Two strictly correlated electrons in a dot of 16 squares

In the continuous plane, the density ρ is constant on unit squares, listed with their lowest corners: A (3,0) 0.3, B (2,1) 0.15, C (3,1) 0.25, D (2,2) 0.15, E (3,2) 0.2, F (1,3) 0.05, G (2,3) 0.1, H (3,3) 0.2, J (0,4) 0.05, K (1,4) 0.05, L (2,4) 0.1, M (3,4) 0.15, P (0,5) 0.05, Q (1,5) 0.05, R (2,5) 0.05, Y (3,5) 0.1. Pairs at distance d repel with w = 1/d. V is the least mean repulsion of any plan, a joint distribution of the 2 positions with density ρ.

Bounds on V are rounded outwards (lower ones down, upper ones up). Gaps come from the printed numbers.

With ∫rρ = (5.85, 5.8) and ∫r²ρ ≈ 40.93, the mean d² of a pair is at most about 2(40.93 − 67.86/2) = 14.0, which would need a fixed centre of mass. As w is falling and convex in d², V ≥ 0.267.

A plan on cell centres becomes a continuous one, with the same distances, when all particles slide together across their cells. This one gives V ≤ 0.325:
probability | cells | d² | repulsion, rounded
0.05 | AD | 5 | 0.447
0.1 | AG | 10 | 0.316
0.15 | AH | 9 | 0.333
0.05 | BH | 5 | 0.447
0.1 | BM | 10 | 0.316
0.05 | CF | 8 | 0.354
0.05 | CK | 13 | 0.277
0.1 | CL | 10 | 0.316
0.05 | CM | 9 | 0.333
0.1 | DY | 10 | 0.316
0.05 | EJ | 13 | 0.277
0.05 | EP | 18 | 0.236
0.05 | EQ | 13 | 0.277
0.05 | ER | 10 | 0.316

For a lower bound, take any plan and round each coordinate up or down at random, independently and without bias, to a mesh of spacing h. That adds a variance of h²/6 on average, so if w″ ≤ κ the repulsion rises by at most κh²/6 for each pair and axis, or κh²/3 in all. Lowering 1/d to (3c² − d²)/(2c³) for d < c makes κ = 2/c³. Whatever the plan, each cell's weight goes equally to its corners, giving node occupations m. So for any potential u on the nodes, the rounded plan costs at least the mesh bound, Σmu + min(repulsion − Σu), minimized over all their configurations. For h = 1 and c = 3.3, with an optimal u rounded:
y = 0, x = 3, 4: m = 0.075, 0.075; u = 0.098, 0.091
y = 1, x = 2, 3, 4: m = 0.0375, 0.175, 0.1375; u = 0.133, 0.171, 0.152
y = 2, x = 2, 3, 4: m = 0.075, 0.1875, 0.1125; u = 0.199, 0.227, 0.194
y = 3, x = 1, 2, 3, 4: m = 0.0125, 0.075, 0.1625, 0.1; u = 0.144, 0.213, 0.241, 0.213
y = 4, x = 0, 1, 2, 3, 4: m = 0.0125, 0.0375, 0.075, 0.1375, 0.0875; u = 0.057, 0.11, 0.152, 0.178, 0.171
y = 5, x = 0, 1, 2, 3, 4: m = 0.025, 0.05, 0.0625, 0.1, 0.0625; u = 0.033, 0.069, 0.098, 0.106, 0.098
y = 6, x = 0, 1, 2, 3, 4: m = 0.0125, 0.025, 0.025, 0.0375, 0.025; u = 0, 0.024, 0.043, 0.05, 0.043
Rounded down, Σmu is 0.3149 and the minimum is −0.0277, with particles at (1, 3) and (4, 3).

Finer meshes, with upper bounds from sliding plans across cells of side h (the best of which stands for V in gap/V), give
h | nodes | c | mesh bound | κh²/3, rounded up | V ≥ | V ≤ | gap/V | time
1 | 27 | 3.3 | 0.287 | 0.019 | 0.268 | 0.325 | 18% | 0.01 s
1/2 | 85 | 3 | 0.2999 | 0.0062 | 0.2937 | 0.3124 | 6.1% | 0.02 s
1/3 | 175 | 3 | 0.3011 | 0.0028 | 0.2983 | 0.3097 | 3.7% | 0.05 s
1/4 | 297 | 2.9 | 0.3033 | 0.0018 | 0.3015 | 0.3090 | 2.4% | 0.1 s
1/6 | 637 | 2.8 | 0.3050 | 0.0009 | 0.3041 | 0.3084 | 1.4% | 0.5 s
1/8 | 1105 | 2.8 | 0.3051 | 0.0005 | 0.3046 | 0.3082 | 1.2% | 2 s

Averages over the finest plan (uncertified):
one electron in | its partner's position | distance
A, around (3.5, 0.5) | (3.0, 3.4) | 3.1
B, around (2.5, 1.5) | (3.7, 4.2) | 3.0
C, around (3.5, 1.5) | (2.4, 4.5) | 3.3
D, around (2.5, 2.5) | (3.6, 3.8) | 3.2
E, around (3.5, 2.5) | (1.1, 4.8) | 3.7
F, around (1.5, 3.5) | (3.9, 2.0) | 2.9
G, around (2.5, 3.5) | (3.7, 0.7) | 3.1
H, around (3.5, 3.5) | (2.9, 0.8) | 3.0
J, around (0.5, 4.5) | (3.7, 2.7) | 3.7
K, around (1.5, 4.5) | (3.8, 2.0) | 3.4
L, around (2.5, 4.5) | (3.5, 1.4) | 3.3
M, around (3.5, 4.5) | (2.8, 1.5) | 3.2
P, around (0.5, 5.5) | (3.3, 2.7) | 4.0
Q, around (1.5, 5.5) | (3.3, 2.2) | 3.8
R, around (2.5, 5.5) | (3.2, 2.0) | 3.6
Y, around (3.5, 5.5) | (2.7, 2.2) | 3.4